Cutting a benzenoid C₂₆H₁₆ hydrocarbon of six rings into fragments: lower bounds in the Hubbard model

The molecule is C₂₆H₁₆, with the SMILES c1ccc2cc3cc4c5ccccc5c5ccccc5c4cc3cc2c1. Its 26 carbons, numbered in that order, have one π orbital each, and the 31 bonds are 1–2–…–26, 1–26, 4–25, 6–23, 8–21, 9–14 and 15–20. The Hamiltonian is H = −t Σ hᵢⱼ + U Σ nᵢ↑nᵢ↓, where hᵢⱼ = Σσ (c†ᵢσ cⱼσ + h.c.) hops along a bond. Here t = 1 and U = 2, so energies are in units of t.

We bound E₀, the lowest energy of this finite lattice model with 26 π electrons, using interacting pieces of at most six atoms.

Bounds are rounded outwards (lower ones down, upper ones up), unless marked “about”. Gaps and percentages come from the printed numbers.

From above, the best determinant found, which breaks spin symmetry with |n↑ − n↓| up to 0.23, gives −23.573 and a matrix-product state of bond dimension 300 gives E₀ ≤ −25.218, with a hopping energy of −34.9. For a lower bound, put xᵢ = nᵢ − 1 and qᵢ = xᵢ²/2. Since Σxᵢ = 0, the on-site terms equal 2Σqᵢ. If H is cut into pieces, E₀ is at least the sum of their lowest eigenvalues, each taken over all electron numbers N and spins S (Anderson's bound).

Start with the stars (an atom and its neighbours). Each term is shared equally among those of the 26 pieces that contain it. Like pieces share a row.

piece | how many | N, S | energy ≥
−(1/2)(h₁₂ + h₂₃) + (2/3)(q₁ + q₂ + q₃) | 6 | 3, 1/2 | −1.0513
−(1/2)(h₁,₂₆ + h₂₅,₂₆) + (2/3)(q₁ + q₂₆) + (1/2)q₂₅ | 6 | 3, 1/2 | −1.0743
−(1/2)(h₃₄ + h₄₅ + h₄,₂₅) + (2/3)(q₃ + q₅) + (1/2)(q₄ + q₂₅) | 4 | 4, 1 | −1.3877
−(1/2)(h₄₅ + h₅₆) + (1/2)(q₄ + q₆) + (2/3)q₅ | 4 | 3, 1/2 | −1.0971
−(1/2)(h₇₈ + h₈₉ + h₈,₂₁) + (2/3)q₇ + (1/2)(q₈ + q₉ + q₂₁) | 6 | 4, 1 | −1.4061

So E₀ ≥ −6×1.0513 − 6×1.0743 − 4×1.3877 − 4×1.0971 − 6×1.4061 = −31.1294. The pieces' ground states disagree: ⟨h₉,₁₀⟩ is 1.09 in {8, 9, 10, 14} but 1.41 in {9, 10, 11} (the symmetry-averaged trial state has 1.16), and ⟨q₈⟩ is 0.116 in {8, 9, 10, 14} but 0.220 in {7, 8, 9, 21} (the trial state has 0.194). Moving a little of a term to the piece where it contributes the higher energy raises the sum.

The next table tunes the shares, then adds a free-electron piece that spans the whole graph (its minimum is −Σ|one-electron levels|), and then lets overlapping pieces trade terms Sᵢ·Sⱼ, xᵢxⱼ and longer hops that cancel in the sum.

pieces | how many | atoms in each | equal | tuned | free piece | trades | gap/hopping energy | seconds
bonds | 31 | 2 | −50.38 | −50.35 | −33.60 | −33.60 | 24% | 2.7
stars | 26 | 3–4 | −31.13 | −28.71 | −28.54 | −28.48 | 9.3% | 4.4
connected triples | 46 | 3 | −34.46 | −32.76 | −29.84 | −29.76 | 13% | 6.5
hexagons | 6 | 6 | −30.71 | −30.58 | −28.40 | −28.15 | 8.4% | 14
connected sets of four | 79 | 4 | −34.82 | −28.52 | −28.32 | −27.33 | 6.1% | 61
bonds with all their neighbours | 31 | 4–6 | −31.21 | −28.17 | −27.99 | −26.39 | 3.4% | 84

For the bonds with all their neighbours, the three steps remove 51%, 3% and 27% of the equal shares' gap. The connected sets of four end above the hexagons, although the latter have up to six atoms. Without the free piece, the tuned bonds do worse than simply dropping U, which gives about −36.57.

Here is a whole certificate on the hexagons, with the shares from the column “free piece” rounded. Copies are images under the twofold symmetry of H. A piece's slack is its mean in the symmetry-averaged trial state less its bound.

piece | copies | N, S | energy ≥ | slack
−h₁₂ − 0.9(h₁,₂₆ + h₂₃) − 0.5(h₃₄ + h₂₅,₂₆) − 0.1h₄,₂₅ + 2(q₁ + q₂ + q₃ + q₂₆) + 1.1(q₄ + q₂₅) | 1 | 6, 0 | −3.166 | 0.304
−0.4(h₄₅ + h₂₄,₂₅) − 0.2(h₄,₂₅ + h₆,₂₃) − 0.5(h₅₆ + h₂₃,₂₄) + 0.9(q₄ + q₂₅) + 2(q₅ + q₂₄) + 1.1(q₆ + q₂₃) | 1 | 6, 0 | −1.504 | 0.556
−0.4(h₆₇ + h₂₂,₂₃) − 0.2h₆,₂₃ − 0.5(h₇₈ + h₂₁,₂₂) − 0.3h₈,₂₁ + 0.9(q₆ + q₂₃) + 2(q₇ + q₂₂) + 1.5(q₈ + q₂₁) | 1 | 6, 0 | −1.485 | 0.535
−0.1(h₈₉ + h₈,₂₁ + h₉,₁₄ + h₁₄,₁₅ + h₁₅,₂₀ + h₂₀,₂₁) + 0.5(q₈ + q₉ + q₁₄ + q₁₅ + q₂₀ + q₂₁) | 1 | 6, 0 | −0.309 | 0.338
−0.5(h₉,₁₀ + h₁₃,₁₄) − 0.2h₉,₁₄ − 0.9(h₁₀,₁₁ + h₁₂,₁₃) − h₁₁,₁₂ + 1.5(q₉ + q₁₄) + 2(q₁₀ + q₁₁ + q₁₂ + q₁₃) | 2 | 6, 0 | −3.164 | 0.266
−0.1(h₁,₂₆ + h₂₃ + h₁₀,₁₁ + h₁₂,₁₃ + h₁₆,₁₇ + h₁₈,₁₉) − 0.5(h₃₄ + h₅₆ + h₇₈ + h₉,₁₀ + h₁₃,₁₄ + h₁₅,₁₆ + h₁₉,₂₀ + h₂₁,₂₂ + h₂₃,₂₄ + h₂₅,₂₆) − 0.6(h₄₅ + h₆₇ + h₆,₂₃ + h₈,₂₁ + h₂₂,₂₃ + h₂₄,₂₅) − 0.7(h₄,₂₅ + h₉,₁₄ + h₁₅,₂₀) − 0.9(h₈₉ + h₁₄,₁₅ + h₂₀,₂₁) | 1 | free | −15.684 | 0.991

So E₀ ≥ −3.166 − 1.504 − 1.485 − 0.309 − 2×3.164 − 15.684 = −28.476. The slacks of all copies add up to 3.256, which is this certificate's gap up to rounding, and 30% of that lies in the free piece. The best entry in the table of all the cuts gives −26.39 ≤ E₀ ≤ −25.218.